Rydberg blockade on a 20-site patch of the square lattice, at detuning Δ = 1

20 atoms sit on a square grid of spacing 1 (dots are empty):
  .  .  .  1  .  .
  .  2  3  4  .  .
  5  6  7  8  9 10
 11 12 13 14 15 16
  .  . 17 18 19  .
  .  . 20  .  .  .
A radius of 1.6 blockades 52 pairs. No such pair may be doubly excited. In units of half the Rabi frequency, H = −Σ σˣᵢ − Δk on the allowed configurations, where k counts excited atoms and Δ = 1. Bound the lowest energy E₀.

Bounds, including those on Hψ/ψ, ⟨k⟩ and the cliques' levels, are rounded outwards (lower ones down, upper ones up). Widths come from the printed bounds.

Keeping the blockade only inside the cliques {1,3,4}, {2}, {5,6,11,12}, {7,8,13,14}, {9,10,15,16}, {17,18,20}, {19} enlarges the space, which can only lower the energy. Each clique is then a superatom whose drive grows as √size, with lowest level −(1 + √(1 + 4×4))/2 > −2.562, −(1 + √(1 + 4×3))/2 > −2.303 and −(1 + √(1 + 4×1))/2 > −1.619, so E₀ ≥ −3×2.562 − 2×2.303 − 2×1.619 = −15.53.

Off-diagonal elements are ≤ 0, so E₀ ≥ min Hψ/ψ for any ψ > 0 (Barta). The N(k) configurations with k excitations leave at most F(k) atoms free to be excited. Take ψ = 0.79ᵏ. Then Hψ/ψ (last column) is lowest for an excited set that leaves the most free:
k | N | such a set | its free atoms | F | −k/0.79 − k − 0.79F ≥
0 | 1 | {} | {1…20} | 20 | −15.8
1 | 20 | {1} | {2,5…20} | 17 | −15.7
2 | 138 | {1,20} | {2,5…16,19} | 14 | −15.6
3 | 414 | {1,2,11} | {8,9,10,13…20} | 11 | −15.49
4 | 562 | {1,2,11,20} | {8,9,10,13,14,15,16,19} | 8 | −15.39
5 | 328 | {1,2,11,13,20} | {9,10,15,16,19} | 5 | −15.28
6 | 79 | {1,2,8,10,11,19} | {17,20} | 2 | −15.18
7 | 6 | {1,2,8,10,11,17,19} | {} | 0 | −15.87
So this ψ gives E₀ ≥ −15.87. From above, ψ = 0.8ᵏ weights the rows by N×0.64ᵏ ≈ 1, 12.8, 56.5, 109, 94.3, 35.2, 5.43, 0.264. The unrounded weights give ⟨k⟩ ≥ 3.3086, so E₀ ≤ −(1 + 2/0.8)⟨k⟩ ≤ −11.58.

Now let ψ be any function of k. Barta gives E₀ ≥ −15.38 if every ratio r(k) = ψ(k+1)/ψ(k) has F(k)r(k) ≤ 15.38 − k − k/r(k−1). Rounding each down:
  r(0) = 15.38/20 → 0.769
  r(1) = (15.38 − 1 − 1/0.769)/17 → 0.769
  r(2) = (15.38 − 2 − 2/0.769)/14 → 0.769
  r(3) = (15.38 − 3 − 3/0.769)/11 → 0.77
  r(4) = (15.38 − 4 − 4/0.77)/8 → 0.773
  r(5) = (15.38 − 5 − 5/0.773)/5 → 0.782
  r(6) = (15.38 − 6 − 6/0.782)/2 → 0.853
and finally 15.38 − 7 − 7/0.853 ≈ 0.17 ≥ 0. This is a tridiagonal eigenproblem with squared off-diagonals (k+1)F(k) = 20, 34, 42, 44, 40, 30, 14. Rayleigh's upper bound replaces F(k) by its mean (k+1)N(k+1)/N(k), giving 20, 2²×138/20 ≈ 27.6, 3²×414/138 ≈ 27.0, 4²×562/414 ≈ 21.7, 5²×328/562 ≈ 14.6, 6²×79/328 ≈ 8.67, 7²×6/79 ≈ 3.72.

Or each excited atom brings its own factor:
atoms | neighbours | factor | true occupation ≈
1, 20 | 1: {3,4} | 1.01 | 0.56
10, 11 | 10: {9,15,16} | 0.9 | 0.51
2, 19 | 2: {3,5,6,7} | 1.15 | 0.56
5, 16 | 5: {2,6,11,12} | 0.62 | 0.04
4, 17 | 4: {1,3,7,8,9} | 0.78 | 0.08
3, 18 | 3: {1,2,4,6,7,8} | 0.43 | 0.01
9, 12 | 9: {4,8,10,14,15,16} | 0.71 | 0.08
6, 15 | 6: {2,3,5,7,11,12,13} | 0.34 | 0.01
8, 13 | 8: {3,4,7,9,13,14,15} | 0.84 | 0.25
7, 14 | 7: {2,3,4,6,8,12,13,14} | 0.45 | 0.03
Of the 1548 configurations, none is worse than the first of these three:
  none excited, all free: −2×1.01 − 2×1.15 − 2×0.43 − 2×0.78 − 2×0.62 − 2×0.34 − 2×0.45 − 2×0.84 − 2×0.71 − 2×0.9 ≥ −14.460
  {1,2,8,10,12,19,20} excited, none free: −7 − 2/1.01 − 2/1.15 − 1/0.84 − 1/0.9 − 1/0.71 ≥ −14.430
  {1,2,8,10,11,17,19} excited, none free: −7 − 1/1.01 − 2/1.15 − 1/0.84 − 2/0.9 − 1/0.78 ≥ −14.424
So E₀ ≥ −14.460, against −15.87 with one factor.

Barta's and Rayleigh's bounds, each optimized separately, with parameters counted after symmetry and widths relative to the 5.62 that driving provably gains below −7:
  ψ(k), from the two tridiagonal eigenvalues (7 parameters): [−15.3715, −11.6869], 66%
  a factor per excited atom (10 parameters): [−14.4251, −12.5560], 33%
  × a function of k (16 parameters): [−13.7018, −12.5684], 20%
  × a factor per free atom (24 parameters, 0.1 s): [−12.9088, −12.6135], 5.3%
  × pair factors at distance 2 in the blockade graph (55 parameters, 0.5 s): [−12.7905, −12.6161], 3.1%
  eigenvector (all 1548 configurations): [−12.6201, −12.6200]

Elsewhere ψ(k) gives [−4.31, −3.88] at Δ = −4, [−11.55, −8.86] at Δ = 0, [−20.10, −16.20] at Δ = 2 and [−140.71, −140.18] at Δ = 20. For large Δ the ends approach −7Δ − 14/Δ and −7Δ − 3.72/Δ.